Particular solutions in a convex quadrilateral

The vertices are A(0, 0), B(7, 1), C(8, 7) and D(0, 5), anticlockwise. Enclose the lowest eigenvalues of the continuum −∇² with hard walls.

Bounds are rounded outwards (lower ones down, upper ones up), and the relative error ε is rounded up.

In polar coordinates about a corner, with θ = 0 on the next side and continuous across the polygon, write [ν] = J_ν(0.726r) sin νθ. If ν is a multiple of 180°/angle, this vanishes on both adjacent sides. The sum u of the terms below solves −∇²u = 0.726²u exactly, and is fitted to be small on the walls. Every fit starts from an accurate finite-element estimate of the level.

corner | angle | terms | r, θ at (3.5, 3) | value there
A | 81.87° | −0.81[2.199] + 2.17[4.397] + 1.4[6.596] | 4.610, 32.5° | −0.2053
B | 107.59° | 2.61[1.673] + 0.1[3.346] − 3.36[5.019] + 3.57[6.692] | 4.031, 69.7° | 1.1829
C | 66.50° | −1.43[2.707] + 2.14[5.413] + 6.37[8.120] | 6.021, 27.6° | −0.4662
D | 104.04° | 1.08[1.730] + 0.99[3.460] − 2.75[5.190] − 2.2[6.921] | 4.031, 60.3° | 0.4837

side | u at its midpoint, corner by corner | proved bound on its size along the side
AB | −0.6513 + 0.6619 = 0.0106 | 0.014
BC | 1.1356 − 1.1307 = 0.0049 | 0.0079
CD | −0.5525 + 0.5527 = 0.0002 | 0.012
DA | −1.4148 + 1.4189 = 0.0041 | 0.014

On the disc of radius 2.45 about (3.5, 3), the angular mean of u is 0.995 J₀(0.726r), whose square integrates to 0.995²π×2.45²(J₀² + J₁²), with J₀ = 0.352 and J₁ = 0.581 at the rim. So ‖u‖ ≥ 2.93. Then ε = (wall maximum)√area/‖u‖ ≤ 0.014√40.5/2.93 ≤ 0.031, and Moler–Payne puts a level between 0.726²/(1 ± ε), in [0.511, 0.544]. It is λ₁, since finite elements prove λ₂ ≥ 1.03. Longer sums, with the wavenumber refitted, give:

terms | relative error ε | lower | upper | time
16 | 0.012 | 0.522 | 0.536 | 80 ms
24 | 0.00085 | 0.52826 | 0.52917 | 0.2 s
32 | 0.00016 | 0.52863 | 0.52881 | 0.2 s
40 | 1.8×10⁻⁵ | 0.528708 | 0.528728 | 0.3 s
48 | 5.9×10⁻⁷ | 0.52871733 | 0.52871797 | 0.3 s

With one corner left out and all 32 terms placed at the others, ε is 0.0029 without B (ν = 1.673), 0.0016 without D (ν = 1.730), 0.00059 without A (ν = 2.199) and 8.5×10⁻⁵ without C (ν = 2.707).

Higher levels are enclosed in the same way, and numbered by finite-element bounds on their neighbours.

level | the one before ≤ | the next ≥ | ε, 48 terms | enclosure
2 | 0.529 | 1.56 | 2.8×10⁻⁷ | 1.04701012 to 1.04701072
3 | 1.05 | 1.81 | 1.4×10⁻⁶ | 1.5834479 to 1.5834524
4 | 1.59 | 2.18 | 1.5×10⁻⁶ | 1.8362261 to 1.8362317